Ising model on the Shastry–Sutherland lattice: how to share the energy among clusters

The infinite Shastry–Sutherland lattice has sites (1,−2), (−2,−1), (2,1), (−1,2), repeated with periods (6,0) and (0,6), with metric R² = x² + y². Each site has a spin σ = ±1, and H = Σ J σᵢσⱼ, counting each pair once, with couplings labelled by symmetry class.

class | R² | example | pairs per site
1 | 8 | (4,−1) to (2,1) | 1/2
2 | 10 | (2,1) to (−1,2) | 2
4 | 32 | (1,−2) to (5,2) | 1/2
5 | 34 | (1,−2) to (−4,1) | 2

Bound the ground-state energy per site, E₀, for (J₁, J₂, J₄, J₅) = (4, 2, −1, −1), (4, −1, 1, 1) and (10, −7, 1, 2).

With spatial averages C = ⟨σᵢσⱼ⟩, the energy per site is E = (1/2)J₁C₁ + 2J₂C₂ + (1/2)J₄C₄ + 2J₅C₅. If a cluster's energy ε averages to E over its symmetry images, then E₀ ≥ min ε. Equal shares divide each coefficient by the number of such terms in the cluster. Optimized shares, from a linear program, move weight between terms that are congruent under the lattice's symmetries. Consistent marginals also allow differences of congruent products that are not in H, which average to zero too. Every bound is checked exactly on all states. The clusters need not be nested, and a site's letter also stands for its value.

sites | cluster | terms in C₁, C₂, C₄, C₅ | states up to symmetry
6 | a (−1,−4), b (1,−2), c (4,−1), d (2,1), e (5,2), f (7,4) | 3, 4, 1, 4 | 30
8 | a (5,−4), b (1,−2), c (7,−2), d (4,−1), e (2,1), f (−1,2), g (5,2), k (1,4) | 3, 8, 1, 4 | 84
10 | a (8,−5), b (5,−4), c (1,−2), d (7,−2), e (4,−1), f (2,1), g (−1,2), k (5,2), l (1,4), m (−2,5) | 3, 12, 3, 4 | 312
12 | a (2,−5), b (−1,−4), c (−5,−2), d (1,−2), e (−2,−1), f (4,−1), g (−4,1), k (2,1), l (−1,2), m (5,2), o (1,4), p (−2,5) | 4, 16, 4, 8 | 1044

The 6-site cluster can be checked by hand. The table below lists its states up to symmetry and a flip of all spins, with their sums of the terms in C₁, C₂, C₄, C₅, and their energies.
For (4, 2, −1, −1), equal shares for (C₁, C₂, C₄, C₅) are (2/3, 1, −1/2, −1/2), which gives ε₁ ≥ −43/6. Adding −(11/12)(ab + ef) + (11/6)cd, which averages to 0, gives ε₁′ ≥ −7/2.
For (4, −1, 1, 1), equal shares are (2/3, −1/2, 1/2, 1/2), which gives ε₂ ≥ −25/6. Adding −(5/12)(ab + ef) + (5/6)cd, which averages to 0, gives ε₂′ ≥ −5/2.
For (10, −7, 1, 2), equal shares are (5/3, −7/2, 1/2, 1), which gives ε₃ ≥ −115/6. Adding −(61/24)(ab + ef) + (61/12)cd, which averages to 0, gives ε₃′ ≥ −9.

abcdef | sums of its terms | 6ε₁ | 2ε₁′ | 6ε₂ | 2ε₂′ | 6ε₃ | 4ε₃′
++++++ | 3, 4, 1, 4 | 21 | 7 | 15 | 5 | −27 | −18
+++++− | 1, 4, 1, 0 | 25 | 12 | −5 | 0 | −71 | −27
++++−+ | 1, 0, −1, 4 | −5 | 2 | 13 | 6 | 31 | 41
++++−− | 3, 0, −1, 0 | 15 | 5 | 9 | 3 | 27 | 18
+++−++ | 1, 0, 1, 0 | 1 | −7 | 7 | −1 | 13 | −32
+++−+− | −1, 0, 1, 0 | −7 | −6 | −1 | −2 | −7 | −25
+++−−+ | −1, 0, −1, 0 | −1 | −4 | −7 | −4 | −13 | −29
+++−−− | 1, 0, −1, 0 | 7 | −5 | 1 | −3 | 7 | −36
++−−++ | 3, −4, 1, −4 | −3 | −1 | 15 | 5 | 93 | 62
++−−+− | 1, −4, 1, 0 | −23 | −4 | 19 | 8 | 97 | 85
++−−−+ | 1, 0, −1, −4 | 19 | 10 | −11 | −2 | −17 | 9
+−+++− | −1, 0, −1, 0 | −1 | 7 | −7 | 1 | −13 | 32
+−++−+ | −1, −4, 1, 4 | −43 | −7 | 23 | 11 | 101 | 108
+−+−+− | −3, 0, −1, 0 | −9 | −3 | −15 | −5 | −33 | −22
+−+−−+ | −3, 0, 1, 0 | −15 | −5 | −9 | −3 | −27 | −18
+−−−−+ | −1, 4, 1, −4 | 29 | 17 | −25 | −5 | −115 | −36

For (4, 2, −1, −1), take σ = −1 only where x − y ≡ 1, 3 mod 8 (16-site cell). Its moments (C₁, C₂, C₄, C₅) are (0, −1/2, 1, 1/2), so E₀ ≤ −7/2. The table gives a lowest state of each cluster under equal shares, and its lower bounds. Gaps, in brackets, are relative to the ordering energy (a uniformly random configuration’s energy minus this one’s), 7/2. Consistent marginals gain nothing over optimized shares on these clusters. An entry “same” repeats the bound to its left.

sites | lowest state | equal | optimized
6 | +−++−+ | −43/6 (105%) | −7/2
8 | +++−+−+− | −23/6 (9.5%) | −7/2
10 | +−+−+−+++− | −9/2 (29%) | −7/2
12 | ++−−++++−−++ | −7/2 | same

So E₀ = −7/2. On 6 sites equal shares pick +−++−+, which, averaged over the cluster's symmetries, gives ⟨cd⟩ = 1 but ⟨ab⟩ = −1, although these are congruent.

For (4, −1, 1, 1), take σ = −1 only where x ≡ 2 mod 3 (4-site cell). Its moments are (−1, 0, −1, 0), so E₀ ≤ −5/2. Gaps, in brackets, are relative to the ordering energy, 5/2. Consistent marginals gain nothing over optimized shares on these clusters.

sites | lowest state | equal | optimized
6 | +−−−−+ | −25/6 (67%) | −5/2
8 | ++++−−−− | −17/6 (13%) | −5/2
10 | +++++−+−−+ | −5/2 | same
12 | +++−−++−−+++ | −5/2 | same

So E₀ = −5/2.

For (10, −7, 1, 2), take σ = −1 only where y ≡ 1, 2, 4, 5 mod 12 (8-site cell). Its moments are (0, 1/2, 0, −1/2), so E₀ ≤ −9. Gaps, in brackets, are relative to the ordering energy, 9. Consistent marginals gain nothing over optimized shares on these clusters.

sites | lowest state | equal | optimized
6 | +−−−−+ | −115/6 (113%) | −9
8 | ++++−−−− | −59/6 (9.3%) | −9
10 | +++++−−−−− | −23/2 (28%) | −9
12 | ++++++−−−−−− | −9 | same

So E₀ = −9.

The linear programs for the two largest clusters took 0.1 s on 10 sites and 0.4 s on 12 sites.